Certified correlations of a spin-½ Heisenberg strip with four sites, one square and one pentagon per cell

Each cell n ∈ ℤ has spins aₙ, bₙ, cₙ and dₙ of length ½ (ħ = 1), and

H = Σₙ [0.5 (aₙ·bₙ + bₙ·aₙ₊₁ + cₙ·dₙ) + aₙ·cₙ + cₙ·aₙ₊₁ + dₙ·dₙ₊₁].

Bound the mean of O = dₙ·aₙ₊₁, averaged over n, in every ground state, and then other correlations.

Bounds, including those on probabilities, are rounded outwards (lower ones down, upper ones up). Widths and probabilities come from the printed bounds.

The spectrum of O runs from −0.75 to 0.25. A matrix-product state of bond dimension χ = 48 has energy at most U = −1.5751 per cell. A ground state of H is a trial state for H + tΣₙO, so if that operator's energy is at least L(t), then t⟨O⟩ ≥ L(t) − U.

For t = 2, that operator is the sum of the translates of

K = 0.5 a₂·b₂ + 0.5 b₁·a₂ + a₂·c₂ + c₁·a₂ + c₁·d₁ − 0.5 c₂·d₂ + d₁·d₂ + 2 d₁·a₂.

The sectors of K begin at −2.037 for total spin ½, −2.1444 for 3/2, −1.759 for 5/2 and 1.625 for 7/2. So ⟨O⟩ ≥ (−2.145 + 1.5751)/2 ≥ −0.285.

Averaged over translations, any state's density matrix on the consecutive sites b₁, c₁, d₁, a₂, b₂, c₂, d₂, a₃, b₃, c₃, d₃ (written b₁…d₃) has equal marginals on its first and last seven spins. Minimizing the energy over all such matrices, at round values of t picked with hindsight from the optimization below, gives:

t | L(t) | ⟨O⟩
−5 | −2.434 | ≤ 0.172
−2 | −1.846 | ≤ 0.136
−1 | −1.712 | ≤ 0.137
0.5 | −1.651 | ≥ −0.152
1 | −1.692 | ≥ −0.117
2 | −1.902 | ≥ −0.164

With t optimized for each side, and shown rounded, the interval closes as follows. Each row rests on separate certificates, which are not printed. Widths are fractions of the operator's spectral range.

best cluster tried of each length, by L(0) | L(0) | best t (lower, upper) | ⟨O⟩ | width | time
d₁…a₃ | −2.257 | 2.96, −10.7 | −0.328 to 0.232 | 56% | 0.06 s
b₁…d₂ | −1.934 | 2.27, −4.7 | −0.256 to 0.197 | 45% | 0.06 s
d₁…c₃ | −1.920 | 2.28175, −4.55 | −0.242 to 0.194 | 44% | 0.1 s
d₁…d₃ | −1.680 | 1.152, −1.86 | −0.148 to 0.151 | 30% | 0.2 s
c₁…d₃ | −1.663 | 1.099, −1.63 | −0.133 to 0.141 | 27% | 0.5 s
b₁…d₃ | −1.646 | 0.97, −1.43 | −0.117 to 0.132 | 25% | 2 s

Without any U, b₁…d₃ allows −0.75 to 0.25; with U = −1.022 (χ = 1), −0.431 to 0.25; with U = −1.335 (χ = 2), −0.283 to 0.220; with U = −1.514 (χ = 4), −0.171 to 0.166; with U = −1.559 (χ = 8), −0.132 to 0.142.

The same method bounds other means. The last two columns, from the density matrix that gives L(0) and from the trial state, are uncertified.

operator | spectral range | proved on b₁…d₃ | width | at L(0) | trial state
aₙ·bₙ | 1 | −0.494 to −0.106 | 39% | −0.312 | −0.310
aₙ·cₙ | 1 | −0.603 to −0.185 | 42% | −0.403 | −0.397
cₙ·dₙ | 1 | −0.266 to 0.067 | 33% | −0.079 | −0.077
dₙ·dₙ₊₁ | 1 | −0.501 to −0.370 | 13% | −0.489 | −0.433
bₙ·cₙ | 1 | 0.089 to 0.25 | 16% | 0.232 | 0.233
dₙ·aₙ₊₁ | 1 | −0.117 to 0.132 | 25% | 0.019 | 0.017
bₙ·dₙ | 1 | −0.243 to 0.128 | 37% | −0.025 | −0.016
dₙ·bₙ₊₁ | 1 | −0.223 to 0.141 | 36% | −0.017 | −0.015
cₙ·bₙ₊₁ | 1 | 0.002 to 0.25 | 25% | 0.213 | 0.203

These averages over n have consequences. The spins dₙ and dₙ₊₁ are entangled for at least some n, as −0.37 < −0.25, the limit for separable states, and form a singlet with mean probability 62.0 to 75.1%. The signs of ⟨cₙ·dₙ⟩, ⟨dₙ·aₙ₊₁⟩, ⟨bₙ·dₙ⟩ and ⟨dₙ·bₙ₊₁⟩ stay open.